Temple's inequality by Wick ordering in two dimensions

(a) A particle in two dimensions has H = −∇² + V with V = x⁴/2 + y⁴/2 − x²y/2 + x² (ħ²/2m = 1). E₀ is its lowest energy. Enclose E₀ from the mean and variance of H in a Gaussian.
(b) As in (a), with V = x⁴/2 + y⁴/2 − x²y/2 + x² + y².
(c) As in (a), with V = x⁴/2 + y⁴/2 − x²y/2 + x² + 4y².

Bounds are rounded outwards (lower ones down, upper ones up), and energy variances are rounded up. Gaps and percentages come from the rounded numbers as printed.

(a) The ground state is unchanged by every reversal of coordinates that keeps V; let E₁ be the next such level. With V₀ = x² + y²,
  V − V₀ = (1/2)(x² − y²/4 − 1/4)² + (15/32)(y² − 17/15)² + (1/4)(xy − x)² − 19/30
V₀'s first such excited state is the one that grows as y times its Gaussian, at 1 + 1 + 2 = 4, so E₁ ≥ 4 − 19/30 > 33/10 = ρ. If E₁ ≥ ρ, then (H − E₀)(H − ρ) ≥ 0, so a state of mean energy η < ρ and variance σ² gives Temple's bounds η − σ²/(ρ − η) ≤ E₀ ≤ η.

If a Gaussian φ² gives x the variance α, the Wick powers :x²: = x² − α, :x³: = x³ − 3αx and :x⁴: = x⁴ − 6αx² + 3α² are orthogonal, with ⟨(:xⁿ:)²⟩ = n!αⁿ. Mixed powers are their products. In them, the constant term of Hφ/φ is η and the rest gives σ².

Take φ = e^(−x² − y²/2), with variances (1/4, 1/2). Then
  Hφ/φ = x⁴/2 + y⁴/2 − x²y/2 − 3x² − y² + 3
    = (1/2):x⁴: + (1/2):y⁴: − (1/2):x²y: − (9/4):x²: + (1/2):y²: − (1/8):y: + 71/32
  σ² = (1/2)²(3/32) + (1/2)²(3/2) + (1/2)²(1/16) + (9/4)²(1/8) + (1/2)²(1/2) + (1/8)²(1/2) ≤ 1.18
with 54% of that from :x²:. So η = 71/32 and E₀ ≥ 71/32 − 1.18/(33/10 − 71/32) = 31207/27680 > 1.127.

Take φ = e^(−3x²/4 − 5y²/8), with variances (1/3, 2/5). Then
  Hφ/φ = x⁴/2 + y⁴/2 − x²y/2 − 5x²/4 − 25y²/16 + 11/4
    = (1/2):x⁴: + (1/2):y⁴: − (1/2):x²y: − (1/4):x²: − (29/80):y²: − (1/6):y: + 423/200
  σ² = (1/2)²(8/27) + (1/2)²(384/625) + (1/2)²(4/45) + (1/4)²(2/9) + (29/80)²(8/25) + (1/6)²(2/5) ≤ 0.317
with 48% of that from :y⁴:. So η = 423/200 and E₀ ≥ 423/200 − 0.317/(33/10 − 423/200) = 87571/47400 > 1.847.

So 1.847 ≤ E₀ ≤ 2.115, a gap of 13% of the zero-point energy. Numerically (uncertified) E₀ ≈ 2.0736. On the same scale the lower bounds 1.127 and 1.847 miss it by 46% and 11%, and the upper bounds 2.219 and 2.115 by 7.0% and 2.0%.

(b) With V₀ = x² + 9y²/4,
  V − V₀ = (1/2)(x² − y²/4 − 1/4)² + (15/32)(y² − 7/5)² + (1/4)(xy − x)² − 19/20
V₀'s first such excited state is the one that grows as y times its Gaussian, at 1 + 3/2 + 3 = 11/2, so E₁ ≥ 11/2 − 19/20 > 9/2 = ρ.

Take φ = e^(−3x²/4 − 3y²/4), with variances (1/3, 1/3). Then
  Hφ/φ = x⁴/2 + y⁴/2 − x²y/2 − 5x²/4 − 5y²/4 + 3
    = (1/2):x⁴: + (1/2):y⁴: − (1/2):x²y: − (1/4):x²: − (1/4):y²: − (1/6):y: + 5/2
  σ² = (1/2)²(8/27) + (1/2)²(8/27) + (1/2)²(2/27) + (1/4)²(2/9) + (1/4)²(2/9) + (1/6)²(1/3) ≤ 0.204
with 36% of that from :x⁴:. So η = 5/2 and E₀ ≥ 5/2 − 0.204/(9/2 − 5/2) = 1199/500 = 2.398.

So 2.398 ≤ E₀ ≤ 2.500, a gap of 4.1% of the zero-point energy. Numerically (uncertified) E₀ ≈ 2.4774. On the same scale the lower bound misses it by 3.2%, and the upper by 0.91%.

(c) With V₀ = x² + 4y²,
  V − V₀ = (1/2)(x² − y/2)² + (1/2)(y² − 1/2)² + 3y²/8 − 1/8
V₀'s first such excited state is the one that grows as x² times its Gaussian, at 1 + 2 + 2 + 2 = 7, so E₁ ≥ 7 − 1/8 = 55/8 = ρ.

Take φ = e^(−3x²/4 − y²), with variances (1/3, 1/4). Then
  Hφ/φ = x⁴/2 + y⁴/2 − x²y/2 − 5x²/4 + 7/2
    = (1/2):x⁴: + (1/2):y⁴: − (1/2):x²y: − (1/4):x²: + (3/4):y²: − (1/6):y: + 107/32
  σ² = (1/2)²(8/27) + (1/2)²(3/32) + (1/2)²(1/18) + (1/4)²(2/9) + (3/4)²(1/8) + (1/6)²(1/4) ≤ 0.203
with 36% of that from :x⁴:. So η = 107/32 and E₀ ≥ 107/32 − 0.203/(55/8 − 107/32) > 3.286.

Take φ = e^(−3x²/4 − 9y²/8), with variances (1/3, 2/9). Then
  Hφ/φ = x⁴/2 + y⁴/2 − x²y/2 − 5x²/4 − 17y²/16 + 15/4
    = (1/2):x⁴: + (1/2):y⁴: − (1/2):x²y: − (1/4):x²: − (19/48):y²: − (1/6):y: + 721/216
  σ² = (1/2)²(8/27) + (1/2)²(128/2187) + (1/2)²(4/81) + (1/4)²(2/9) + (19/48)²(8/81) + (1/6)²(2/9) ≤ 0.137
with 54% of that from :x⁴:. So η = 721/216 and E₀ ≥ 721/216 − 0.137/(55/8 − 721/216) > 3.299.

So 3.299 ≤ E₀ ≤ 3.338, a gap of 1.2% of the zero-point energy. Numerically (uncertified) E₀ ≈ 3.3243. On the same scale the lower bounds 3.286 and 3.299 miss it by 1.2% and 0.76%, and the upper bounds 3.344 and 3.338 by 0.59% and 0.41%.